Bounds along a uniform stretch of FO¹⁵⁺

Two electrons move in the continuum around fixed nuclei: F and O are a distance R apart. In atomic units Ĥ = h₁ + h₂ + 1/r₁₂ + 72/R, with h = −∇²/2 − 9/r_F − 8/r_O, and the last term of Ĥ is the Coulomb energy among the centres. The point group is C∞v, of whose rotations about the z axis only multiples of 45° are used to sort the states. Enclose the lowest singlet and triplet at R = 0.25, 0.4 and 1, and the two-electron levels between those sizes.

Bounds are rounded outwards (lower ones down, upper ones up), with a²L rounded down and the tangents' coefficients up. Gaps come from the printed numbers.

Certified lower bounds on the lowest few levels of h are:

R | 1σ | 2σ | 3σ | 1π
0.25 | −77.873 | −48.631 | −25.687 | −30.593
0.4 | −62.918 | −50.047 | −22.188 | −26.870
1 | −48.532 | −41.054 | −21.191 | −18.374

The electrons' repulsion is positive, so filling those levels gives a lower bound, called bare. Bazley's bound restores part of the repulsion, by the Cauchy–Schwarz inequality 1/r₁₂ ≥ (Q r₁₂ Q)⁻¹ on a set Q of orbital pairs. Correlated Gaussians give the upper bound. If that lies below Bazley's bound ρ on the next level of the same symmetry (or a later one, if several are treated together), their residual, weighted by the inverse kinetic energy, gives a third lower bound (Temple and Lehmann). The lowest singlet has no node and so is totally symmetric, while for other spins the lower bounds are taken over every symmetry and Gaussians are tried in the likeliest. The leading configurations' weights are uncertified. These first tables omit the Coulomb energy among the centres, and give in brackets the gap to the upper bound as a share of the trial function's mean electron repulsion W.

R | lowest singlet found | W | bare | Bazley | ρ | best enclosure
0.25 | ¹Σ⁺ (1σ)² over 99% | 5.307 | −155.746 | −150.718 (7.8%) | −121.38 | [−150.3049875, −150.3048885] (0.0019%)
0.4 | ¹Σ⁺ (1σ)² 99% | 4.274 | −125.836 | −121.699 (8.1%) | −108.61 | [−121.352822, −121.352622] (0.0047%)
1 | ¹Σ⁺ (1σ)² over 99% | 5.291 | −97.064 | −92.220 (12%) | −88.57 | [−91.594646, −91.594149] (0.0094%)

R | lowest triplet found | W | bare | Bazley | ρ | best enclosure
0.25 | ³Σ⁺ 1σ 2σ over 99% | 3.271 | −126.504 | −123.271 (2.7%) | −101.43 | [−123.183554, −123.183239] (0.0096%)
0.4 | ³Σ⁺ 1σ 2σ over 99% | 2.488 | −112.965 | −110.500 (2.0%) | −83.27 | [−110.449576, −110.449444] (0.0053%)
1 | ³Σ⁺ 1σ 2σ over 99% | 1.015 | −89.586 | −88.571 (1.5%) | −67.98 | [−88.556115, −88.555934] (0.018%)

R | triplet − singlet with Bazley's bounds | with the best
0.25 | [27.0338885, 27.534761] | [27.1213345, 27.1217485]
0.4 | [10.852622, 11.249556] | [10.903046, 10.903378]
1 | [3.023149, 3.664066] | [3.038034, 3.038712]

Scaling lengths by R turns R²Ĥ into a kinetic energy plus R times a fixed potential, so for the total energy R²E is concave. At each size a, adding the centres' unrounded energy gives totals L ≤ E ≤ U. Chords of a²L bound R²E from below, and the trial function, of kinetic energy T, gives the tangent a²T + a(U − T)R from above. U is raised by 0.0001, which covers the rounding of T for R ≥ a/2.

a | singlet [L, U] | T | a²L | tangent | halfway to the next size
0.25 | [137.6950, 137.6953] | 82.6003 | 8.6059 | 5.1626 + 13.7738R | E(0.325) ∈ [85.1, 91.3]
0.4 | [58.6471, 58.6475] | 67.8257 | 9.3835 | 10.8522 − 3.6712R | E(0.7) ∈ [−11, 17]
1 | [−19.5947, −19.5940] | 75.2778 | −19.5947 | 75.2778 − 94.8718R | —

a | triplet [L, U] | T | a²L | tangent | halfway to the next size
0.25 | [164.8164, 164.8169] | 97.8629 | 10.3010 | 6.1165 + 16.7385R | E(0.325) ∈ [101.4, 108.9]
0.4 | [69.5504, 69.5507] | 81.9968 | 11.1280 | 13.1195 − 4.9784R | E(0.7) ∈ [−6, 20]
1 | [−16.5562, −16.5558] | 72.3370 | −16.5562 | 72.3370 − 88.8928R | —